The one-dimensional soft-Coulomb model of H₅²⁺

Three electrons on a continuous line repel by w(r) = 1/√(r² + 0.5625), in atomic units. Fixed nuclei of charges 1, 1, 1, 1 and 1 at x = −6.25, −3.75, −0.75, 2.25 and 6.25 attract each with v(x) = −1/√((x + 6.25)² + 0.5625) − 1/√((x + 3.75)² + 0.5625) − 1/√((x + 0.75)² + 0.5625) − 1/√((x − 2.25)² + 0.5625) − 1/√((x − 6.25)² + 0.5625). E is the lowest doublet, and E′ the lowest quartet. Nuclear repulsion is not included.

Bounds, including those on v and orbital energies, are rounded outwards (lower ones down, upper ones up). Gaps come from the printed numbers.

Cutting the line at ±13 with Neumann conditions can only lower E, and v ≥ −0.454 outside. With one, two or three electrons out there, their repulsion dropped and the rest bounded as below, the energy is at least −3.595 − 0.454 = −4.049, −1.974 − 2 × 0.454 = −2.882 or −3 × 0.454 = −1.362. So a lower bound for |x| < 13 holds on the whole line, up to −4.049.

At the nuclei, v(−6.25) = −4/3 − 1/√6.8125 − 1/√30.8125 − 1/√72.8125 − 1/√156.8125 = −2.094, v(−3.75) = −1/√6.8125 − 4/3 − 1/√9.5625 − 1/√36.5625 − 1/√100.5625 = −2.305, v(−0.75) = −1/√30.8125 − 1/√9.5625 − 4/3 − 1/√9.5625 − 1/√49.5625 = −2.302, v(2.25) = −1/√72.8125 − 1/√36.5625 − 1/√9.5625 − 4/3 − 1/√16.5625 = −2.185 and v(6.25) = −1/√156.8125 − 1/√100.5625 − 1/√49.5625 − 1/√16.5625 − 4/3 = −1.901. Inside the cuts, orbitals 1 to 5 have energies of at least −1.974, −1.854, −1.683, −1.510, −1.433. Dropping w gives E ≥ −2 × 1.974 − 1.854 = −5.802.

A preliminary trial state gives E ≤ −4.8. Bazley's inequality w ≥ P[P(w + c)⁻¹P]⁻¹P − c holds for any projection P and shift c > 0. If P keeps the orbital products with energy under the cutoff −4.8 + 3c, all others stay at or above −4.8, and a finite matrix gives the bound. Projected singly, the pairs in the orbitals (1,1,2), even or odd under exchange, would trade means for harmonic means:
pair | number | ⟨w⟩ | 1/⟨1/(w + 0.02)⟩ − 0.02
(1,1) even | 1 | 0.598 | 0.416
(1,2) odd | 1.5 | 0.480 − 0.203 ≈ 0.277 | 0.234
(1,2) even | 0.5 | 0.480 + 0.203 ≈ 0.683 | 0.487
First order is about −5.802 + 0.598 + 1.5 × 0.277 + 0.5 × 0.683 ≈ −4.447. The cutoff −4.74 keeps 42 doublets and gives −4.814. The best trial state's main configurations in the first eight orbitals have these uncertified weights.
orbitals | energy | in that matrix's lowest state | in the best trial state
(1,1,2) | −2 × 1.974 − 1.854 = −5.802 | 0.3101 | 0.2864
(1,1,3) | −2 × 1.974 − 1.683 = −5.631 | 0.1389 | 0.1345
(1,1,4) | −2 × 1.974 − 1.510 = −5.458 | 0.1094 | 0.1102
(1,2,3) | −1.974 − 1.854 − 1.683 = −5.511 | 0.1078 | 0.1057
(1,1,5) | −2 × 1.974 − 1.433 = −5.381 | 0.0634 | 0.0725
(1,3,4) | −1.974 − 1.683 − 1.510 = −5.167 | 0.0564 | 0.0563
(2,2,3) | −2 × 1.854 − 1.683 = −5.391 | 0.0512 | 0.0525
all others | – | 0.1628 | 0.1819

Rayleigh–Ritz with walls at ±13 gives upper bounds, and gaps are relative to w's effect, 0.994.
c | cutoff | Neumann states | lower | upper | gap | time
0.02 | −4.74 | 42 | −4.814 | −4.802 | 1.2% | 30 ms
0.2 | −4.2 | 103 | −4.8104 | −4.8076 | 0.28% | 40 ms
0.5 | −3.3 | 329 | −4.80909 | −4.80828 | 0.081% | 0.11 s
1 | −1.8 | 1078 | −4.80870 | −4.80846 | 0.024% | 0.63 s
So −4.80870 ≤ E ≤ −4.80846. Removing electrons in turn (the least spin is lowest, by Lieb–Mattis) leaves H₅³⁺ in [−3.59465, −3.59464], costing 1.21381 to 1.21406, then H₅⁴⁺ in [−1.97343, −1.97342], costing 1.62121 to 1.62123.

The same method encloses the other state.
state | bound without w (inside the cuts) | main orbitals and weight | lower | upper | minus E
lowest quartet | −5.511 | (1,2,3), 54% | −4.779030 | −4.778960 | [0.029430, 0.029740]

Moving the five nuclei gives:
spacings | nuclear repulsion | that plus E | E′ − E
1.5, 2, 2, 3 | 3.0183 | [−2.8864, −2.8851] | [0.14688, 0.14836]
2, 2.5, 2.5, 3.5 | 2.4504 | [−2.8262, −2.8250] | [0.06540, 0.06697]
2.5, 3, 3, 4 | 2.059953 | [−2.74875, −2.74850] | [0.029430, 0.029740]
3, 3.5, 3.5, 4.5 | 1.7760 | [−2.67885, −2.67848] | [0.01315, 0.01363]
4, 4.5, 4.5, 5.5 | 1.3916 | [−2.58267, −2.58258] | [0.00270, 0.00287]
The total rises at each step outwards.